An electron in a disc with a magnetic field, a flux line and a Robin wall: Temple and Lehmann bounds

In effective atomic units, H = ½(−i∇ + A)² acts in the 2D continuum region r < 2, with ∂ψ/∂r = ½ψ at r = 2. The vector potential A_φ = r + 0.25/r describes a uniform field B = 2 and a line of 0.25 flux quanta at the centre. States go as e^(imφ). The wave function is regular at r = 0. Enclose E, the lowest level with m = −1. Levels are counted within that sector.

Bounds, including intermediate ones, are rounded outwards (lower ones down, upper ones up). Gaps and percentages come from the printed numbers.

If E < ρ ≤ E₂, the second level, then (H − E)(H − ρ) ≥ 0. That gives Temple's E ≥ ⟨H⟩ − variance/(ρ − ⟨H⟩) whenever ⟨H⟩ < ρ. Here ½(m/r + A_φ)² = (9/32)/r² − 0.75 + ½r², so the kinetic energy has angular momentum 3/4. Since −0.75 + ½r² ≥ −0.75, and the second level without it is at least 2.837, E₂ ≥ 2.087. Rounding down, take ρ = 2.

Put r = 2x and write the radial function as r^(3/4) f(x). On 0 < x < 1,
  Hf = [−2x f″ − 5f′ − (12x − 32x³)f]/(16x).
The measure is x^(5/2) dx, and f needs f′(1) = (1/4)f(1). The first three basis functions are
  f₁ = 7 + x²,  Hf₁ = −49/8 + (53/4)x² + 2x⁴
  f₂ = 15x² − 7x⁴,  Hf₂ = −105/8 + 8x² + (141/4)x⁴ − 14x⁶
  f₃ = 23x⁴ − 15x⁶,  Hf₃ = −(253/4)x² + (537/8)x⁴ + (229/4)x⁶ − 30x⁸
i, j | ⟨fᵢ, fⱼ⟩ | ⟨fᵢ, Hfⱼ⟩ | ⟨Hfᵢ, Hfⱼ⟩
1, 1 | 2752/165 | 2093/285 | 16787951/2307360
1, 2 | 43328/3135 | 554449/72105 | 574379/47520
2, 2 | 5312/437 | 1266685/129789 | ≈22.3525991
1, 3 | 75584/6555 | 7723/1035 | 939413003/58523040
2, 3 | 41408/3933 | 3817601/365769 | 618820441/19507680
3, 3 | 2624/279 | 1376713/111321 | ≈53.5572943

Alone, f₁ has ⟨H⟩ = 23023/52288 ≈ 0.4403 and variance 0.2424. Subtracting 0.2424/1.560 ≈ 0.1554 gives E ≥ 0.284.
The 2×2 secular equation ε² − 3.36787ε + 1.06965 ≈ 0 has roots 0.35504 and 3.0129 (rounded up), so E ≤ 0.35504. Lehmann's vector, which maximizes the Temple bound, is near
  f = 11f₁ − 5f₂ = 77 − 64x² + 35x⁴,
  Hf = −7/4 + (423/4)x² − (617/4)x⁴ + 70x⁶,
with ⟨H⟩ ≈ 0.35766 and variance 0.008789. Subtracting 0.008789/1.642 ≈ 0.00535 gives E ≥ 0.35231.
The 3×3 secular equation ε³ − 12.6809ε² + 30.9690ε − 9.42416 ≈ 0 has roots 0.35427, 2.7893 and 9.5374 (rounded up), so E ≤ 0.35427. Lehmann's vector is near
  f = 33f₁ − 19f₂ + 2f₃ = 231 − 252x² + 179x⁴ − 30x⁶,
  Hf = 189/4 + (635/4)x² − (939/2)x⁴ + (761/2)x⁶ − 60x⁸,
with ⟨H⟩ ≈ 0.35441279 and variance 0.0010990. Subtracting 0.0010990/1.6456 ≈ 0.00066784 gives E ≥ 0.353744.

More polynomials close the gap, which is given relative to Δ = E₂ − E ≈ 2.42:
functions | Ritz upper | Temple with Ritz's vector | Lehmann lower | gap/Δ | seconds
1 | 0.45 | 0.28 | 0.28 | 0.070 | 0.001
2 | 0.3551 | 0.3510 | 0.3524 | 0.0011 | 0.002
3 | 0.35427 | 0.35360 | 0.35379 | 2.0e-4 | 0.004
4 | 0.3542162 | 0.3542090 | 0.3542113 | 2.0e-6 | 0.005
6 | 0.35421590420 | 0.35421590305 | 0.35421590353 | 2.8e-10 | 0.008

The lower bound that each floor gives, with three functions (the last is min Hψ/ψ for a polynomial with one node):
floor | ρ | Lehmann
potential's minimum | 2.087 | 0.353828
local energy | 2.77 | 0.354184
At ρ = 2, raising the lower bound from 0.35379 to 0.35421590353 closes 89% of the 3-function gap.

The sector's lowest level of H + gr² is concave in g, with slope ⟨r²⟩. Local-energy bounds put it above 0.376553 at g = 0.01, above 0.331786 at g = −0.01 and below 0.354216 at g = 0. The two chords give 2.2337 ≤ ⟨r²⟩ ≤ 2.2430.